Raising a lower bound a few operators at a time: one C=S bond and two lone pairs of thioformamide with its H4–N–C–S dihedral at 60°

Thioformamide (CH₃NS, SMILES NC=S), turned about its N–C bond so that the dihedral H4–N–C–S is 60° (from 0°). Bond lengths in Å: C–S 1.63. We keep 8 electrons in 6 localized RHF/def2-SVP orbitals, and freeze the other 24. Filled in the mean field: 1 = σ(C–S), 2 = s(S), 3 = π(C–S), 4 = p(S). Empty: 5 = π*(C–S), 6 = σ*(C–S).

Let a_p and b_p remove an up and a down electron from orbital p, and E_pq = a_p†a_q + b_p†b_q. Then H = Σ h_pq E_pq + ½ Σ (pq|rs) (E_pq E_rs − δ_qr E_ps) is defined by these rounded integrals, with h_pq = h_qp and (pq|rs) = (qp|rs) = (rs|pq). Any others are set to zero. That can drop small repulsion integrals, apart from their mean field, which we add to h. With that and the rounding, this H is only a model of the active space. Energies are in millihartree.
h11 = −3891, h22 = −3495, h33 = −3086, h44 = −3148, h55 = −2655, h66 = −2829, h12 = −242, h13 = 16, h14 = −10, h15 = 13, h16 = 165, h23 = 8, h26 = 179, h34 = 2, h35 = 214, h36 = −5, h56 = −44
(11|11) = 695, (11|22) = 361, (11|33) = 453, (11|44) = 406, (11|55) = 457, (11|66) = 567, (22|22) = 556, (22|33) = 378, (22|44) = 458, (22|55) = 323, (22|66) = 396, (33|33) = 408, (33|44) = 371, (33|55) = 390, (33|66) = 418, (44|44) = 467, (44|55) = 323, (44|66) = 397, (55|55) = 456, (55|66) = 434, (66|66) = 522
(12|12) = 12, (13|13) = 52, (14|14) = 28, (15|15) = 22, (16|16) = 123, (23|23) = 50, (24|24) = 89, (25|25) = 38, (26|26) = 49, (34|34) = 18, (35|35) = 108, (36|36) = 24, (45|45) = 9, (46|46) = 24, (56|56) = 30
(11|12) = 20, (11|14) = 4, (11|15) = −7, (11|16) = 60, (11|26) = −79, (11|35) = 46, (11|36) = 5, (22|13) = −4, (22|16) = −76, (22|26) = 35, (22|35) = −102, (22|56) = 9, (33|12) = 17, (33|26) = −38, (33|35) = −10, (44|12) = 20, (44|13) = −4, (44|16) = −60, (44|26) = −19, (44|35) = −65, (44|56) = 6, (55|16) = 67, (55|26) = −40, (55|35) = 69, (66|12) = 9, (66|15) = −5, (66|16) = 43, (66|26) = −47, (66|35) = 24
(12|16) = −20, (12|26) = −18, (12|35) = −11, (13|15) = 15, (13|16) = 6, (13|23) = 22, (13|25) = −21, (13|35) = 6, (13|36) = −7, (13|56) = 33, (14|24) = 25, (14|46) = −21, (15|23) = −5, (15|36) = 18, (15|56) = 16, (16|26) = −13, (16|35) = 87, (16|56) = −6, (23|25) = −42, (23|36) = −17, (23|56) = 10, (24|46) = −22, (25|36) = 9, (25|56) = −12, (26|35) = −18, (34|45) = −12, (35|56) = −5

E₀ is the lowest energy of this finite-basis H for 8 electrons with total spin 0. ⟨H⟩ is linear in the moments γ_pq = ⟨E_pq⟩ and Γ(pq|rs) = ⟨E_pq E_rs⟩ − δ_qr γ_ps, the spin-free one- and two-electron reduced density matrices (RDMs). As H is real, we can take the state to be real, with γ_pq = γ_qp and Γ(pq|rs) = Γ(rs|pq) = Γ(qp|sr). Minimizing ⟨H⟩ over all values of the moments that meet a chosen set of necessary conditions is a semidefinite program, and gives a lower bound (the variational 2-RDM method, or bootstrap).

Our operators are the excitations E_pq, the triplet excitations M_pq = √6 b_p†a_q, the singlet pairs S_pq = b_q a_p + b_p a_q, the triplet pairs T_pq = √6 a_q a_p, the hole pairs S† and T†, and c_p = √2 a_p and c†. The square roots only clear fractions. Averaging a state over all directions of its spin leaves γ and Γ unchanged, so we always do so, for trial states too. Then γ and Γ determine the averages of our operators' products. Normal ordering gives
⟨E_pq†E_rs⟩ = δ_pr γ_qs + Γ(qp|rs)
⟨M_pq†M_rs⟩ = 3δ_pr γ_qs − Γ(qp|rs) − 2Γ(qs|rp)
⟨S_pq†S_rs⟩ = Γ(pr|qs) + Γ(ps|qr)
⟨T_pq†T_rs⟩ = Γ(pr|qs) − Γ(ps|qr)
For holes, add 2δ_pq w_rs + 2δ_rs w_pq − δ_ps w_rq − δ_rq w_ps to each Γ(pq|rs), where w = δ − γ.

The N-representability conditions that we impose are:
- Sum rules, two for the number of electrons and one for the total spin: Σ γ_pp = 8, Σ_r Γ(pq|rr) = 7γ_pq and Σ_r Γ(pr|rq) = −2γ_pq.
- Box bounds: 0 ≤ γ_pp ≤ 2, 0 ≤ Γ(pp|qq) ≤ 4, and any other γ is within ±1 and Γ within ±2.
- ⟨A†A⟩ ≥ 0 for each single operator A above.
- The square O†O has ⟨O†O⟩ ≥ 0 for every real combination O of the operators in a chosen basis, so that their moment matrix ⟨A†B⟩ is positive semidefinite. It has a block for each type of operator, and the constant 1 counts as type E. Complete blocks give the P (S, T), Q (S†, T†) and G (E, M) conditions.

This H is small enough to diagonalize, so we do that first. To make a trial state, we take the main kets of the exact lowest state, and optimize and round their amplitudes. This trial state, which we don't normalize, gives an upper bound. In its kets, pq creates the singlet pair a_p†b_q† + a_q†b_p†, and pp creates a_p†b_p†.
ψ = 500|11 22 33 44⟩ − 79|11 22 44 55⟩ − 30|22 33 44 66⟩ + 21|11 22 35 44⟩ − 19|16 22 35 44⟩ − 12|11 33 44 55⟩ − 12|11 33 44 66⟩ + 11|11 26 35 44⟩ + 11|13 22 44 56⟩ − 9|11 22 44 66⟩ − 8|11 22 33 66⟩ + 8|22 44 55 66⟩ − 7|12 33 44 66⟩ − 7|22 33 44 55⟩ + 5|16 22 44 55⟩ − 4|12 33 44 55⟩ − 4|16 22 33 44⟩ − 3|11 26 44 55⟩ + 2|11 23 44 56⟩ + 2|12 44 55 66⟩ + 2|16 33 44 55⟩
Its energy is U ≈ −15949.975, and its correlation energy, counted from its first ket, is 46. The orbitals hold 1.98, 2.00, 1.94, 2.00, 0.07 and 0.02 electrons, each rounded separately. By the gap we mean U minus the lower bound, and by a gain or loss a rise or fall of the lower bound. We also solve with complete blocks beforehand, and use that bound and E₀ to judge our progress and decide when to stop.

We start from 61 operators, and add 15 by a quick search that, after each solve, takes the candidate with the highest estimated gain per operator. That gives this basis:
Complete blocks: c, c†
Block E: 1, E11, E13, E16, E21, E22, E24, E26, E33, E35, E42, E44, E53, E55, E56, E61, E65, E66
Block M: M11, M15, M16, M21, M22, M24, M26, M33, M35, M41, M42, M44, M53, M55, M61, M66
Block S: S11, S16, S22, S24, S26, S33, S35, S44, S55, S66
Block S†: all but S14†, S15†, S23†, S25†, S34†, S36†, S45†, S46† and S56†
Block T: T16, T24, T35
Block T†: T12†, T16†, T24†, T26†, T35†
The bound is then −15970.85.

At each step we look for single operators or small groups that would rule out the current minimizer, and shortlist them, mainly by cheap estimates that use ψ. We try each candidate by solving again, and keep the one that raises the bound most per operator. Those that we show or work through are picked afterwards: the winner, and a sample that favours large gains and violations. Choices are made before rounding, and ties or very near ties are broken arbitrarily. Gains, losses and computed bounds follow from the rounded gaps, so a very small gain or loss shows as zero. Moments, matrix entries, weights and other diagnostics are each rounded from unrounded values, so they can disagree in the last digits, or show as zero when small. Numbers are computed in floating point unless they are called proved. Proved bounds are rounded outwards, and the windows between them come from the printed numbers, as do percentages. By the minimizer we mean the optimal moments, taken near their analytic centre if they aren't unique.

The dual solution is a certificate: it writes ⟨H⟩ as the bound plus nonnegative terms, such as weighted squares. A term's slack is its value in ψ, so the slacks add up to the gap and show where the bound, or ψ, falls short. In a tight certificate, an operator's square can therefore have a large weight only if the operator nearly annihilates ψ. A certificate's split into squares isn't unique, so squares that we quote in different places can come from different splits.

Step 1. The gap is 20.87. We try 29 candidates, and show 10.
Slack in each block or other part of the certificate, leaving out any that rounds to zero: single operators 0.3, E 6.5, M 8.8, S 1.2, S† 3.2, T† 0.5, c† 0.4.
Terms with most slack, taking at most one from each block: the square of M21 − 0.65 M16 + 0.56 M11 − 0.44 M26 + … with weight 91 has 7; the square of E16 − 0.55 E26 + 0.55 E35 − 1.23 + … with weight 172 has 3.6.
(a) The minimizer has Γ(13|52) = 0.31 (0.00 in ψ; coefficient −42 in ⟨H⟩, counting every term with this moment), γ22 = 1.97, γ55 = 0.11, Γ(11|22) = 3.89, Γ(12|21) = −1.94, Γ(12|53) = −0.08, Γ(33|55) = 0.07 and Γ(35|53) = −0.01. For O = M12 + 0.9 M35,
⟨O†O⟩ = [3γ22 − 2Γ(11|22) − Γ(12|21)] + 0.81[3γ55 − 2Γ(33|55) − Γ(35|53)] − 1.8[Γ(12|53) + 2Γ(13|52)] = 0.07 + 0.16 − 0.97 = −0.74, against 0.18 in ψ.
Adding M12 gains 8.50.
(b) The minimizer has Γ(16|26) = 0.09 (0.03 in ψ; coefficient −26 in ⟨H⟩) and Γ(26|26) = −0.11 (−0.05 in ψ; coefficient 49 in ⟨H⟩). For A = S66, B = S12, C = S11 and D = S22,
⟨A†A⟩ = 2Γ(66|66) = 0.0429
⟨A†B⟩ = 2Γ(16|26) = 0.1713, ⟨B†B⟩ = Γ(11|22) + Γ(12|21) = 1.95
⟨A†C⟩ = 2Γ(16|16) = −0.265, ⟨B†C⟩ = 2Γ(11|12) = 0.02, ⟨C†C⟩ = 2Γ(11|11) = 3.91
⟨A†D⟩ = 2Γ(26|26) = −0.219, ⟨B†D⟩ = 2Γ(12|22) = 0.02, ⟨C†D⟩ = 2Γ(12|12) = 0.02, ⟨D†D⟩ = 2Γ(22|22) = 3.91
So O = A − 0.1B + 0.07C + 0.06D has ⟨O†O⟩ = −0.0024, against 0.018 in ψ.
Adding S12 gains 0.79.
Gains from other candidates: E25 → 5.56; E62 → 3.24; M31 → 0.60; M62 → 0.23; S56 → 0.03; T15, T26 and T36 → 0.09; T13† → 0.49; T15† and T23† → 4.12.
We keep M12, which moves an electron from s(S) to σ(C–S) and flips its spin. The operator M12 + 2.6 M22 puts an electron into the combination of orbitals φ1 + 2.6φ2 (where φ_p is orbital p), which already holds 2.00 electrons. So its square averages to only 0.013 in ψ, against 0.056 for M12 alone. The new certificate has M12 in the square of M12 − 0.81 M66 − 0.76 M11 + 0.64 M22 − 0.47 M33 + …, with weight 26, and its cross terms with M12 supply 24 of the coefficient 34 of Γ(12|33) in ⟨H⟩.

In tables, O combines the new operators, and perhaps some already in the basis, so that its square has a negative average at the minimizer.

Step 2. The gap is 12.37. We try 27 candidates, and show 8.
The minimizer has Γ(15|22) = −0.102 (0.00 in ψ; coefficient 0 in ⟨H⟩), Γ(15|51) = −0.090 (−0.064 in ψ; coefficient 22 in ⟨H⟩), γ22 = 1.98, γ33 = 1.92, γ55 = 0.090, Γ(15|33) = 0.009, Γ(22|22) = 1.98, Γ(22|33) = 3.82 and Γ(33|33) = 1.90. For O = E15 + 0.4 E22 − 0.4 E33,
⟨O†O⟩ = [γ55 + Γ(15|51)] + 0.16[γ22 + Γ(22|22)] + 0.16[γ33 + Γ(33|33)] + 0.8Γ(15|22) − 0.8Γ(15|33) − 0.32Γ(22|33) = 0.000 + 0.634 + 0.611 − 0.082 − 0.007 − 1.222 = −0.066, against 0.020 in ψ.
Adding E15 gains 0.82.
Other candidates:
add | O | ⟨O†O⟩ | in ψ | gain
E62 | E26 − 0.8 E16 − 0.6 E35 − 0.25 E53 − 0.2 E61 + 0.1 E62 | −0.015 | 0.028 | 2.45
E63 | E13 + 0.6 E65 − 0.07 E63 + 0.06 E61 | −0.0065 | 0.012 | 0.07
M31 | M16 − 0.8 M31 | −0.29 | 0.13 | 0.38
M62 | M26 + M35 + 0.7 M21 − 0.2 M53 − 0.1 M62 | −0.018 | 0.048 | 0.23
M65 | M55 − 0.9 M35 − 0.8 M65 | −0.17 | 0.20 | 0.13
S12 | S66 − 0.1 S12 + 0.06 S11 + 0.05 S33 + 0.04 S22 | −0.0084 | 0.017 | 0.69
S36† | S11† + 0.9 S36† | −0.28 | 0.058 | 0.25
We keep E62, which moves an electron from s(S) to σ*(C–S).

Step 3. The gap is 9.92. We try 29 candidates, and show 7.
Slack by part: single operators 0.4, E 3.8, M 2.7, S 0.8, S† 1.6, T† 0.3, c† 0.3.
The minimizer has Γ(25|66) = 0.11 (0.00 in ψ; coefficient 0 in ⟨H⟩), γ66 = 0.031, Γ(22|66) = 0.05, Γ(26|62) = −0.02, Γ(26|65) = 0.01, Γ(55|66) = 0.03 and Γ(56|65) = 0.00. For O = M26 + 0.9 M56,
⟨O†O⟩ = [3γ66 − 2Γ(22|66) − Γ(26|62)] + 0.81[3γ66 − 2Γ(55|66) − Γ(56|65)] − 1.8[2Γ(25|66) + Γ(26|65)] = 0.01 + 0.03 − 0.41 = −0.37, against 0.038 in ψ.
Adding M56 gains 0.16.
Other candidates:
add | O | ⟨O†O⟩ | in ψ | gain
E15 | E15 + 0.5 E22 − 0.5 E33 | −0.083 | 0.031 | 0.81
E31 | E16 + E26 + E31 | −0.18 | 0.078 | 1.56
M25 | M22 − 0.9 M25 | −0.23 | 0.011 | 0.01
S25† | S25† + 0.9 S22† | −0.16 | 0.006 | 0.01
S36† | S11† + 0.9 S36† | −0.24 | 0.058 | 0.20
T13† | T13† + T35† | −0.23 | 0.015 | 0.41
We keep E31, which moves an electron from σ(C–S) to π(C–S). Since E31 puts an electron into the nearly full π(C–S), it nearly annihilates ψ, and its square averages to only 0.066 there. The new certificate has E31 in the square of E56 + 0.57 E31 + 0.18 E35 + 0.14 E16 + …, with weight 63, and its cross terms with E31 supply 10 of the coefficient 12 of Γ(13|16) in ⟨H⟩.

Step 4. The gap is 8.36. We try 26 candidates, and show 9.
Terms with most slack: the square of M26 + 0.97 M16 − 0.57 M22 − 0.26 M66 + … with weight 69 has 1.2; the square of E16 + 0.79 E35 + 0.55 E11 − 1.38 + … with weight 184 has 1.2.
The minimizer has Γ(15|66) = 0.036 (0.00 in ψ; coefficient −10 in ⟨H⟩), Γ(15|51) = −0.086 (−0.064 in ψ; coefficient 22 in ⟨H⟩), γ44 = 2.00, γ55 = 0.086, γ66 = 0.03, Γ(15|44) = −0.13, Γ(44|44) = 2.00, Γ(44|66) = 0.06 and Γ(66|66) = 0.02. For O = E15 − 0.5 E66 + 0.04 E44,
⟨O†O⟩ = [γ55 + Γ(15|51)] + 0.25[γ66 + Γ(66|66)] + 0.0016[γ44 + Γ(44|44)] − Γ(15|66) + 0.08Γ(15|44) − 0.04Γ(44|66) = 0.000 + 0.013 + 0.006 − 0.036 − 0.010 − 0.002 = −0.029, against 0.015 in ψ.
Adding E15 gains 0.49.
Other candidates:
add | O | ⟨O†O⟩ | in ψ | gain
E12 | E13 + 0.8 E12 + 0.4 E65 | −0.031 | 0.017 | 0.34
M25 | M22 − 0.9 M25 | −0.13 | 0.011 | 0.04
M56 | M26 + 0.9 M56 | −0.17 | 0.038 | 0.23
M62 | M26 + M35 + 0.9 M21 + 0.5 M12 − 0.2 M53 − 0.1 M62 | −0.016 | 0.050 | 0.17
S12 | S66 + 0.06 S11 − 0.04 S12 + 0.04 S33 + 0.03 S22 + 0.03 S44 | −0.0022 | 0.0037 | 0.20
T26, T46, T56 | T56 − 0.7 T46 − 0.4 T26 | −0.16 | 0.056 | 0.04
T46, T56 | T56 − 0.8 T46 | −0.14 | 0.057 | 0.04
T13† | T12† − T13† | −0.14 | 0.010 | 0.13
We keep E15, which moves an electron from π*(C–S) to σ(C–S). Since E15 puts an electron into the nearly full σ(C–S), it nearly annihilates ψ, and its square averages to only 0.0017 there. The new certificate has E15 in the square of E15 + 0.58 E13 + 0.36 E65 + 0.79 + …, with weight 23, and its cross terms with E15 supply 27 of the coefficient 30 of Γ(13|51) in ⟨H⟩.

Step 5. The gap is 7.87. We try 29 candidates, and show 7.
The minimizer has Γ(23|66) = −0.038 (0.00 in ψ; coefficient 0 in ⟨H⟩), Γ(33|66) = 0.055 (0.031 in ψ), γ66 = 0.030, Γ(22|66) = 0.046, Γ(26|62) = −0.021, Γ(26|63) = 0.026 and Γ(36|63) = −0.030. For O = M36 − 0.9 M26,
⟨O†O⟩ = [3γ66 − 2Γ(33|66) − Γ(36|63)] + 0.81[3γ66 − 2Γ(22|66) − Γ(26|62)] + 1.8[2Γ(23|66) + Γ(26|63)] = 0.010 + 0.015 − 0.090 = −0.065, against 0.031 in ψ.
Adding M36 gains 0.11.
Other candidates:
add | O | ⟨O†O⟩ | in ψ | gain
E12 | E13 + 0.8 E12 + 0.4 E65 | −0.030 | 0.017 | 0.34
E51 | E56 + 0.6 E31 + 0.2 E13 + 0.05 E51 | −0.0042 | 0.0053 | 0.29
M45 | M42 − M45 | −0.11 | 0.001 | 0.00
M56 | M26 + 0.8 M56 | −0.17 | 0.031 | 0.09
S12 | S66 + 0.06 S11 − 0.04 S12 + 0.04 S33 + 0.03 S22 + 0.03 S44 | −0.0019 | 0.0037 | 0.16
T13† | T13† − 0.9 T12† | −0.11 | 0.010 | 0.16
We keep E12, which moves an electron from s(S) to σ(C–S).

Step 6. The gap is 7.53. We try 29 candidates.
As a check, we then solve for each operator not yet in block E, with these gains: E14 → 0.00; E23 → 0.22; E25 → 0.13; E32 → 0.03; E34 → 0.00; E36 → 1.04; E41 → 0.03; E43 → 0.00; E45 → 0.00; E46 → 0.02; E51 → 0.23; E52 → 0.00; E54 → 0.00; E63 → 0.08; E64 → 0.00.
And for each not yet in block M: M13 → 0.03; M14 → 0.06; M23 → 0.00; M25 → 0.02; M31 → 0.06; M32 → 0.00; M34 → 0.00; M36 → 0.09; M43 → 0.00; M45 → 0.00; M46 → 0.00; M51 → 0.02; M52 → 0.00; M54 → 0.00; M56 → 0.06; M62 → 0.14; M63 → 0.08; M64 → 0.00; M65 → 0.06.
And for each not yet in block S: S12 → 0.15; S13 → 0.00; S14 → 0.00; S15 → 0.00; S23 → 0.00; S25 → 0.00; S34 → 0.00; S36 → 0.00; S45 → 0.00; S46 → 0.00; S56 → 0.05.
The best of these is also the best of our candidates. We keep E36, which moves an electron from σ*(C–S) to π(C–S).

Step 7. The gap is 6.49. We try 30 candidates, and show 7.
Slack by part: single operators 0.1, E 2.9, M 1.9, S 0.4, S† 1.0, T† 0.2.
The minimizer has Γ(44|46) = 0.014 (0.000 in ψ; coefficient 0 in ⟨H⟩) and γ46 = 0.013 (0.000 in ψ; coefficient 0 in ⟨H⟩). For A = E46, B = E11 and C = E44,
⟨A†A⟩ = γ66 + Γ(46|64) = 0
⟨A†B⟩ = Γ(11|46) = −0.011, ⟨B†B⟩ = γ11 + Γ(11|11) = 3.94
⟨A†C⟩ = γ46 + Γ(44|46) = 0.027, ⟨B†C⟩ = Γ(11|44) = 3.948, ⟨C†C⟩ = γ44 + Γ(44|44) = 3.99
So O = A + 0.5B − 0.5C has ⟨O†O⟩ = −0.030, against 0.0075 in ψ.
Adding E46 gains 0.01.
Other candidates:
add | O | ⟨O†O⟩ | in ψ | gain
E25, E52, E63 | E36 + 0.9 E25 + 0.1 E52 + 0.1 E63 | −0.048 | 0.014 | 1.52
E52 | E36 + 0.1 E52 | −0.013 | 0.013 | 0.70
M14 | M16 − 0.8 M14 | −0.057 | 0.063 | 0.08
M62 | M26 + 0.6 M35 + 0.3 M21 − 0.13 M53 − 0.05 M62 | −0.0060 | 0.011 | 0.13
S12 | S55 + 0.7 S35 − 0.4 S26 + 0.12 S33 + 0.05 S22 − 0.03 S12 | −0.0013 | 0.012 | 0.18
S56† | S13† + 0.1 S56† | −0.015 | 0.0011 | 0.27
We keep E52, which moves an electron from s(S) to π*(C–S). To see why E36 and E52 go together, note that E36|11 26 35 44⟩ = −E52|11 22 33 44⟩ and E36|11 23 44 56⟩ = −E52|11 22 33 44⟩. In ψ, |11 26 35 44⟩, |11 23 44 56⟩ and |11 22 33 44⟩ have amplitudes 11, 2 and 500, so they cancel in E36 + 0.026 E52. Its square averages to 0.0020 in ψ, against 0.0032 for E36 alone. The new certificate has E52 in the square of E36 − 0.34 E56 + 0.3 E15 + 0.05 E52 + …, with weight 99, and its cross terms with E52 supply 9.4 of the coefficient 18 of Γ(25|36) in ⟨H⟩.

Step 8. The gap is 5.79. We try 25 candidates, and show 14.
Terms with most slack: the square of E16 + 0.97 E35 + 0.61 E11 − 1.58 + … with weight 140 has 1.0; the square of S22† + 0.48 S44† − 0.28 S26† − 0.26 S16† + … with weight 121 has 0.5.
(a) The minimizer has Γ(45|64) = 0.39 (0.00 in ψ; coefficient 0 in ⟨H⟩), γ44 = 2.00, γ66 = 0.03, Γ(44|44) = 2.00, Γ(44|56) = 0.02, Γ(55|66) = 0.01 and Γ(56|65) = 0.00. For O = M44 + M56,
⟨O†O⟩ = [3γ44 − 3Γ(44|44)] + [3γ66 − 2Γ(55|66) − Γ(56|65)] − 2[Γ(44|56) + 2Γ(45|64)] = 0.00 + 0.07 − 1.60 = −1.53, against 0.04 in ψ.
Adding M56 gains 0.08.
(b) The minimizer has γ33 = 1.922 (1.935 in ψ) and Γ(13|56) = −0.044 (−0.034 in ψ; coefficient 66 in ⟨H⟩). For A = E13, B = E65, C = E36 and D = E63,
⟨A†A⟩ = γ33 + Γ(13|31) = 0.0244
⟨A†B⟩ = Γ(13|56) = −0.0436, ⟨B†B⟩ = γ55 + Γ(56|65) = 0.081
⟨A†C⟩ = Γ(13|63) = −0.0001, ⟨B†C⟩ = Γ(36|56) = 0.0002, ⟨C†C⟩ = γ66 + Γ(36|63) = 0.006
⟨A†D⟩ = Γ(13|36) = 0.037, ⟨B†D⟩ = γ35 + Γ(36|65) = 0.093, ⟨C†D⟩ = Γ(36|36) = −0.065, ⟨D†D⟩ = γ33 + Γ(36|63) = 1.90
So O = A + 0.6B − 0.4C − 0.06D has ⟨O†O⟩ = −0.0052, against 0.0034 in ψ.
Adding E63 gains 0.40.
(c) The minimizer has Γ(11|55) = 0.16 (0.12 in ψ). For A = M15 and B = M63,
⟨A†A⟩ = 3γ55 − 2Γ(11|55) − Γ(15|51) = 0.011
⟨A†B⟩ = −Γ(15|36) − 2Γ(16|35) = 0.43, ⟨B†B⟩ = 3γ33 − 2Γ(33|66) − Γ(36|63) = 5.69
So O = A − 0.1B has ⟨O†O⟩ = −0.018, against 0.013 in ψ.
Adding M63 gains 0.17.
Gains from other candidates: E43 → 0.00; E51 → 0.36; M23 → 0.00; M62 → 0.03; M65 → 0.07; S12 → 0.26; S25† → 0.10; S56† → 0.38; T25 → 0.00; T25 and T26 → 0.00; T25† → 0.00.
We keep E63, which moves an electron from π(C–S) to σ*(C–S).

Step 9. The gap is 5.39. We try 29 candidates, and show 9.
(a) The minimizer has Γ(25|55) = 0.09 (0.00 in ψ; coefficient 0 in ⟨H⟩) and Γ(22|25) = −0.09 (0.00 in ψ; coefficient 0 in ⟨H⟩). For A = E25, B = E55, C = E22 and D = E33,
⟨A†A⟩ = γ55 + Γ(25|52) = 0.01
⟨A†B⟩ = Γ(25|55) = 0.09, ⟨B†B⟩ = γ55 + Γ(55|55) = 0.15
⟨A†C⟩ = γ25 + Γ(22|25) = −0.08, ⟨B†C⟩ = Γ(22|55) = 0.15, ⟨C†C⟩ = γ22 + Γ(22|22) = 3.98
⟨A†D⟩ = Γ(25|33) = 0.02, ⟨B†D⟩ = Γ(33|55) = 0.03, ⟨C†D⟩ = Γ(22|33) = 3.84, ⟨D†D⟩ = γ33 + Γ(33|33) = 3.83
So O = A − 0.6B + 0.5C − 0.5D has ⟨O†O⟩ = −0.18, against 0.009 in ψ.
Adding E25 gains 0.42.
(b) The minimizer has Γ(11|33) = 3.80 (3.84 in ψ). For A = S13† and B = S56†,
⟨A†A⟩ = 2 − γ11 − γ33 + Γ(11|33) + Γ(13|31) = 0.002
⟨A†B⟩ = Γ(15|36) + Γ(16|35) = −0.20, ⟨B†B⟩ = 2 − γ55 − γ66 + Γ(55|66) + Γ(56|65) = 1.90
So O = A + 0.1B has ⟨O†O⟩ = −0.019, against 0.0011 in ψ.
Adding S56† gains 0.32.
Gains from other candidates: M25 → 0.08; M63 → 0.12; S25 → 0.00; S56 → 0.04; S25† → 0.08; T26 and T56 → 0.00; T46 and T56 → 0.00.
We keep E25, which moves an electron from π*(C–S) to s(S). The new certificate has E25 in the square of E36 + 0.49 E25 − 0.31 E13 − 0.18 E65 + …, with weight 70, and its cross terms with E25 supply −22 of the coefficient −42 of Γ(13|52) in ⟨H⟩.

Step 10. The gap is 4.97. We try 30 candidates, and show 10.
(a) The minimizer has Γ(11|33) = 3.81 (3.84 in ψ). For A = S13† and B = S56†,
⟨A†A⟩ = 2 − γ11 − γ33 + Γ(11|33) + Γ(13|31) = 0.003
⟨A†B⟩ = Γ(15|36) + Γ(16|35) = −0.20, ⟨B†B⟩ = 2 − γ55 − γ66 + Γ(55|66) + Γ(56|65) = 1.90
So O = A + 0.1B has ⟨O†O⟩ = −0.018, against 0.0011 in ψ.
Adding S56† gains 0.36.
(b) The minimizer has Γ(13|56) = −0.041 (−0.034 in ψ; coefficient 66 in ⟨H⟩) and Γ(56|65) = −0.004 (0.000 in ψ; coefficient 30 in ⟨H⟩). For A = E56, B = E31 and C = E51,
⟨A†A⟩ = γ66 + Γ(56|65) = 0.0228
⟨A†B⟩ = Γ(13|56) = −0.0409, ⟨B†B⟩ = γ11 + Γ(13|31) = 0.0757
⟨A†C⟩ = γ16 + Γ(15|56) = −0.024, ⟨B†C⟩ = Γ(13|51) = −0.080, ⟨C†C⟩ = γ11 + Γ(15|51) = 1.90
So O = A + 0.6B + 0.04C has ⟨O†O⟩ = −0.0017, against 0.0046 in ψ.
Adding E51 gains 0.28.
Gains from other candidates: M14 → 0.06; M36 → 0.09; M45 → 0.00; M51 → 0.01; M52 → 0.00; M63 → 0.17; S12 → 0.21; S45 and S56 → 0.01.
We keep S56†, which puts a singlet pair into π*(C–S) and σ*(C–S). Note that S13†|13 22 44 56⟩ = −2 S56†|11 22 33 44⟩ and S13†|16 22 35 44⟩ = S56†|11 22 33 44⟩. In ψ, |13 22 44 56⟩, |16 22 35 44⟩ and |11 22 33 44⟩ have amplitudes 11, −19 and 500, so they cancel in S13† + 0.082 S56†. Its square averages to 0.00053 in ψ, against 0.014 for S13† alone. The new certificate has S56† in the square of S13† + 0.17 S16† + 0.09 S56† + 0.08 S33† + …, with weight 27.

Step 11. The gap is 4.61. We try 30 candidates, and show 10.
Slack by part: single operators 0.04, E 2.47, M 0.96, S 0.31, S† 0.73, T† 0.04, c† 0.06.
The off-diagonal moments that lower the minimizer's energy most, relative to ψ, are Γ(22|35) = 0.154 (0.134 in ψ; coefficient −204 in ⟨H⟩), Γ(16|35) = −0.205 (−0.189 in ψ; coefficient 174 in ⟨H⟩), Γ(35|44) = 0.151 (0.133 in ψ; coefficient −130 in ⟨H⟩) and Γ(35|55) = −0.024 (−0.015 in ψ; coefficient 138 in ⟨H⟩).
add | O | ⟨O†O⟩ | in ψ | gain
E23 | E23 − 0.7 E21 + 0.5 E66 + 0.2 E31 | −0.016 | 0.010 | 0.43
E51 | E56 + 0.5 E31 + 0.3 E15 − 0.1 E65 + 0.04 E51 | −0.0022 | 0.0041 | 0.27
M14 | M16 − 0.7 M14 − 0.1 M61 | −0.044 | 0.042 | 0.06
M45 | M45 + 0.7 M55 − 0.3 M35 | −0.064 | 0.017 | 0.00
M52 | M42 + 0.5 M15 + 0.2 M12 + 0.2 M24 − 0.1 M22 + 0.02 M52 | −0.0014 | 0.012 | 0.01
M56 | M44 + 0.8 M56 | −0.046 | 0.026 | 0.10
S12 | S66 + 0.06 S11 + 0.04 S44 − 0.03 S12 + 0.03 S22 + 0.02 S33 | −0.00084 | 0.0031 | 0.21
S23† | S23† − 0.7 S22† | −0.017 | 0.0027 | 0.44
T15, T36 | T36 − 0.9 T35 + 0.4 T15 | −0.011 | 0.027 | 0.01
T14†, T15†, T36† | T14† + 0.9 T15† + 0.4 T36† | −0.033 | 0.0092 | 0.05
We keep S23†, which puts a singlet pair into s(S) and π(C–S). The new certificate has S23† in the square of S13† + S23† + 0.14 S16† + 0.09 S56† + …, with weight 31, and its cross terms with S23† supply 5.4 of the coefficient 18 of Γ(25|36) in ⟨H⟩.

Step 12. The gap is 4.17. We try 29 candidates, and show 8.
Terms with most slack: the square of E16 + 0.89 E35 + 0.69 E11 − 1.83 + … with weight 158 has 0.9; the square of S22† + 0.68 S44† − 0.27 S26† − 0.24 S16† + … with weight 97 has 0.42.
(a) The minimizer has Γ(33|56) = 0.020 (0.000 in ψ; coefficient 0 in ⟨H⟩) and Γ(35|63) = −0.009 (0.000 in ψ; coefficient 0 in ⟨H⟩). For A = T36, B = T35 and C = T15,
⟨A†A⟩ = Γ(33|66) − Γ(36|63) = 0.050
⟨A†B⟩ = Γ(33|56) − Γ(35|63) = 0.029, ⟨B†B⟩ = Γ(33|55) − Γ(35|53) = 0.024
⟨A†C⟩ = Γ(13|56) − Γ(16|53) = −0.083, ⟨B†C⟩ = Γ(13|55) − Γ(15|53) = 0.005, ⟨C†C⟩ = Γ(11|55) − Γ(15|51) = 0.21
So O = A − 0.9B + 0.4C has ⟨O†O⟩ = −0.019, against 0.027 in ψ.
Adding T15 and T36 gains 0.01. The new minimizer satisfies this square mainly by moving Γ(33|56) from 0.0201 to 0.0135.
(b) The minimizer has Γ(45|64) = 0.014 (0.000 in ψ; coefficient 0 in ⟨H⟩), Γ(44|56) = 0.016 (0.000 in ψ; coefficient 12 in ⟨H⟩), Γ(55|66) = 0.027 (0.014 in ψ), γ44 = 1.996, γ66 = 0.026, Γ(44|44) = 1.995 and Γ(56|65) = −0.006. For O = M44 + 0.7 M56,
⟨O†O⟩ = [3γ44 − 3Γ(44|44)] + 0.49[3γ66 − 2Γ(55|66) − Γ(56|65)] − 1.4[Γ(44|56) + 2Γ(45|64)] = 0.003 + 0.015 − 0.062 = −0.044, against 0.020 in ψ.
Adding M56 gains 0.10.
(c) The minimizer has Γ(56|65) = −0.006 (0.000 in ψ; coefficient 30 in ⟨H⟩) and Γ(13|56) = −0.038 (−0.034 in ψ; coefficient 66 in ⟨H⟩). For A = E56, B = E31 and C = E51,
⟨A†A⟩ = γ66 + Γ(56|65) = 0.0202
⟨A†B⟩ = Γ(13|56) = −0.0377, ⟨B†B⟩ = γ11 + Γ(13|31) = 0.0734
⟨A†C⟩ = γ16 + Γ(15|56) = −0.023, ⟨B†C⟩ = Γ(13|51) = −0.080, ⟨C†C⟩ = γ11 + Γ(15|51) = 1.90
So O = A + 0.5B + 0.04C has ⟨O†O⟩ = −0.0012, against 0.0046 in ψ.
Adding E51 gains 0.34.
Gains from other candidates: M43 → 0.00; M45 → 0.00; M62 → 0.03; S12 → 0.15; S56 → 0.04.
We keep E51, which moves an electron from σ(C–S) to π*(C–S).

Step 13. The gap is 3.83. We try 29 candidates, and show 10.
(a) The minimizer has Γ(11|14) = −0.004 (0.000 in ψ; coefficient 8 in ⟨H⟩) and γ14 = 0.004 (0.000 in ψ; coefficient −20 in ⟨H⟩). For A = S14†, B = S11† and C = S66†,
⟨A†A⟩ = 2 − γ11 − γ44 + Γ(11|44) + Γ(14|41) = 0
⟨A†B⟩ = −2γ14 + 2Γ(11|14) = −0.016, ⟨B†B⟩ = 4 − 4γ11 + 2Γ(11|11) = 0.019
⟨A†C⟩ = 2Γ(16|46) = 0, ⟨B†C⟩ = 2Γ(16|16) = −0.26, ⟨C†C⟩ = 4 − 4γ66 + 2Γ(66|66) = 3.92
So O = A + 0.9B + 0.06C has ⟨O†O⟩ = −0.027, against 0.0009 in ψ.
Adding S14† gains 0.18.
(b) The minimizer has Γ(45|55) = 0.013 (0.000 in ψ; coefficient 0 in ⟨H⟩) and Γ(44|55) = 0.152 (0.132 in ψ). For A = M45, B = M55 and C = M35,
⟨A†A⟩ = 3γ55 − 2Γ(44|55) − Γ(45|54) = 0.004
⟨A†B⟩ = −3Γ(45|55) = −0.040, ⟨B†B⟩ = 3γ55 − 3Γ(55|55) = 0.05
⟨A†C⟩ = −2Γ(34|55) − Γ(35|54) = 0.02, ⟨B†C⟩ = −3Γ(35|55) = 0.07, ⟨C†C⟩ = 3γ55 − 2Γ(33|55) − Γ(35|53) = 0.18
So O = A + 0.7B − 0.3C has ⟨O†O⟩ = −0.053, against 0.017 in ψ.
Adding M45 gains 0.00. The new minimizer satisfies this square mainly by moving Γ(45|55) from 0.013 to 0.001.
(c) The minimizer has Γ(12|41) = −0.004 (0.000 in ψ; coefficient 0 in ⟨H⟩). For A = T12† and B = T14†,
⟨A†A⟩ = 6 − 3γ11 − 3γ22 + Γ(11|22) − Γ(12|21) = 0.003
⟨A†B⟩ = −3γ24 + Γ(11|24) − Γ(12|41) = 0.0084, ⟨B†B⟩ = 6 − 3γ11 − 3γ44 + Γ(11|44) − Γ(14|41) = 0.003
So O = A − B has ⟨O†O⟩ = −0.011, against 0.0001 in ψ.
Adding T14† gains 0.06.
Gains from other candidates: E43 → 0.03; M43 → 0.00; M56 → 0.09; S12 → 0.15; S15† → 0.13; T15, T25 and T36 → 0.01; T15 and T36 → 0.01.
We keep S14†, which puts a singlet pair into σ(C–S) and p(S). The new certificate has S14† in the square of S24† + 0.54 S14† + 0.05 S11†, with weight 69, and its cross terms with S14† supply −75 of the coefficient −484 of γ12 in ⟨H⟩.

Step 14. The gap is 3.65. We try 30 candidates, and show 6.
add | O | ⟨O†O⟩ | in ψ | gain
E46 | E46 − 0.4 E11 + 0.4 E33 | −0.038 | 0.019 | 0.01
M45 | M45 + 0.7 M55 − 0.3 M35 | −0.044 | 0.017 | 0.00
M65 | M44 + 0.2 M65 | −0.0084 | 0.0068 | 0.05
S12 | S66 + 0.07 S11 − 0.03 S12 + 0.03 S22 + 0.03 S44 + 0.02 S33 | −0.00094 | 0.0019 | 0.15
T15, T36 | T35 − T36 − 0.4 T15 | −0.020 | 0.029 | 0.01
T14† | T14† − T16† | −0.17 | 0.004 | 0.00
We keep S12, which takes a singlet pair from σ(C–S) and s(S). The new certificate has S12 in the square of S66 + 0.48 S55 + 0.17 S35 − 0.04 S12 + …, with weight 39, and its cross terms with S12 supply −6.4 of the coefficient −26 of Γ(16|26) in ⟨H⟩.

Step 15. The gap is 3.50. We try 34 candidates, and show 7.
Gains from some candidates: E46 → 0.02; M14 → 0.01; M31 → 0.07; M45, M56 and M65 → 0.09; M56 → 0.08; T15 and T36 → 0.02; T14† → 0.01.
A larger group can help where its members can't. So when progress is slow, we may also add many of a block's operators at once, and repeatedly drop those that the certificate needs least. Of the groups along the way that are small enough for one step (never over 14) and keep over 15% of the gain that the pruning starts with, we take the one that gains most per operator. Blocks that are hardly violated or lack fewer than four operators are left out. A dash means that the operators added gain too little to be worth pruning, or that pruning left no such group.
block | lowest eigenvalue if complete | missing operators | gain from all | group left by pruning | its gain | per operator
E | −0.060 | 10 | 0.67 | E23, E32, E46, E64 | 0.42 | 0.11
M | −0.10 | 19 | 0.75 | M23, M25, M32, M65 | 0.32 | 0.080
S | −0.022 | 10 | 0.08 | – | – | –
S† | −0.037 | 6 | 0.75 | S25†, S36† | 0.46 | 0.23
T | −0.020 | 12 | 0.03 | – | – | –
T† | −0.088 | 10 | 0.37 | T15†, T25†, T36†, T56† | 0.17 | 0.043
We keep S25† and S36†.

Step 16. The gap is 3.04. We try 30 candidates, and show 6.
Slack by part: single operators 0.03, E 1.87, M 0.39, S 0.10, S† 0.55, T† 0.05, c† 0.05.
Terms with most slack: the square of E16 + 0.86 E35 + 0.65 E11 − 1.86 + … with weight 163 has 0.7; the square of S22† + 0.9 S44† + 0.25 S11† − 0.21 S16† + … with weight 86 has 0.27; the square of M11 + 0.76 M66 + 0.74 M33 + 0.47 M55 + … with weight 57 has 0.20.
Off the diagonal, the energy is lowered most by γ26 = −0.003 (0.005 in ψ; coefficient 358 in ⟨H⟩), Γ(16|35) = −0.196 (−0.189 in ψ; coefficient 174 in ⟨H⟩) and Γ(16|16) = −0.128 (−0.119 in ψ; coefficient 123 in ⟨H⟩).
add | O | ⟨O†O⟩ | in ψ | gain
E14 | E16 + 0.6 E14 + 0.1 E53 + 0.06 E61 | −0.014 | 0.0087 | 0.00
M25 | M25 − 0.9 M35 + 0.5 M55 + 0.13 M53 | −0.016 | 0.014 | 0.02
M45 | M44 − M45 | −0.044 | 0 | 0.00
M56 | M44 + 0.7 M56 | −0.047 | 0.020 | 0.07
S56 | S55 + 0.9 S56 + 0.16 S33 | −0.015 | 0.016 | 0.04
S34† | S24† − S34† | −0.037 | 0 | 0.08
We keep S34†, which puts a singlet pair into π(C–S) and p(S).

Step 17. The gap is 2.955. We try 29 candidates, and show 5.
Gains from some candidates: M56 → 0.035; M62 → 0.039; M63 → 0.025; S13 and S56 → 0.053; T14† → 0.001.
We again try pruning whole blocks.
block | lowest eigenvalue if complete | missing operators | gain from all | group left by pruning | its gain | per operator
E | −0.069 | 10 | 0.553 | E23, E32 | 0.213 | 0.107
M | −0.081 | 19 | 0.361 | M13, M23, M25, M31, M32, M56, M62 | 0.195 | 0.028
S | −0.022 | 10 | 0.065 | – | – | –
T | −0.015 | 12 | 0.010 | – | – | –
T† | −0.10 | 10 | 0.260 | T15†, T23†, T25†, T36†, T45†, T46† | 0.171 | 0.029
We keep E23 and E32.

Step 18, showing only what we keep:
step | gap | add | O | ⟨O†O⟩ | in ψ | gain
18 | 2.742 | M56 | M44 + 0.6 M56 | −0.032 | 0.015 | 0.053

Step 19. The gap is 2.689. We try 30 candidates, and show 7.
Gains from some candidates: E46 → 0.036; M14 → 0.019; S13 and S56 → 0.040; S56 → 0.032; S45† → 0.036; T14† → 0.006; T23† → 0.016.
We again try pruning whole blocks.
block | lowest eigenvalue if complete | missing operators | gain from all | group left by pruning | its gain | per operator
E | −0.10 | 8 | 0.289 | E46, E64 | 0.163 | 0.082
M | −0.092 | 18 | 0.252 | M25, M36, M52, M62, M63 | 0.110 | 0.022
S | −0.010 | 10 | 0.060 | – | – | –
T | −0.031 | 12 | 0.000 | – | – | –
T† | −0.16 | 10 | 0.242 | T13†, T15†, T23†, T25†, T36† | 0.156 | 0.031
We keep E46 and E64.

With 22 operators added, the bound is −15952.501 and the gap is 2.526. We stop here, because little is left to gain in this way.

Gains from completing one block: E → 0.126; M → 0.194; S → 0.043; S† → 0.118; T → 0.000; T† → 0.193.
Completing every block, which gives all of P, Q and G, would leave a gap of 2.145. Adding the T1 and T2 conditions as well, ⟨O†O + OO†⟩ ≥ 0 for every cubic O, would leave 0.283.

Call an orbital full if it holds over 1.5 electrons in ψ, empty if under 0.5, and otherwise half-full. This is what the bound loses when a whole class of operators is taken out of the basis, leaving aside the constant and any linear operators:
block | takes electrons from | puts them into | operators | loss
E | full | full | 12 | 503
E | empty | full | 7 | 458
E | full | empty | 7 | 268.5
E | empty | empty | 4 | 11.36
M | full | full | 9 | 0.357
M | empty | full | 4 | 3.89
M | full | empty | 2 | 2.46
M | empty | empty | 3 | 0.108
S | full, full | – | 6 | 1.17
S | empty, full | – | 3 | 0.012
S | empty, empty | – | 2 | 1.17
S† | – | full, full | 10 | 68.4
S† | – | empty, full | 5 | 9.54
S† | – | empty, empty | 3 | 5.86
T | empty, full | – | 2 | 0.000
T | full, full | – | 1 | 0.000
T† | – | full, full | 2 | 0.160
T† | – | empty, full | 3 | 0.82

The sum-of-squares certificate for the conditions that we chose, rounded to rational numbers and verified in exact arithmetic, proves E₀ ≥ −15952.502. These are some of its main squares:
weight | operator | slack
402 | E16 + 0.29 E11 + 0.26 E35 − 0.82 + … | 0.39
111 | E35 + 0.39 E11 + 0.37 E66 − 1.43 + … | 0.38
106 | E56 + 0.55 E31 + 0.24 E15 + 0.34 + … | 0.26
45 | M11 + 0.75 M33 + 0.66 M66 + 0.63 M55 + … | 0.12
36 | M16 + 0.53 M35 + 0.36 M26 − 0.19 M55 + … | 0.04
15 | M22 − 0.99 M35 + 0.72 M55 + 0.46 M26 + … | 0.11
The sum E11 + E66 counts the electrons in σ(C–S) and σ*(C–S) together, and that number fluctuates much less than its parts: its variance is 0.0073 in ψ, against 0.027 for E11 alone.

With the trial state, we have proved −15952.502 ≤ E₀ ≤ −15949.974, a window of 2.528, or 5.5% of ψ's correlation energy. Our earlier diagonalization gave E₀ ≈ −15950.222, so the lower bound is off by 2.280 and the upper by 0.248.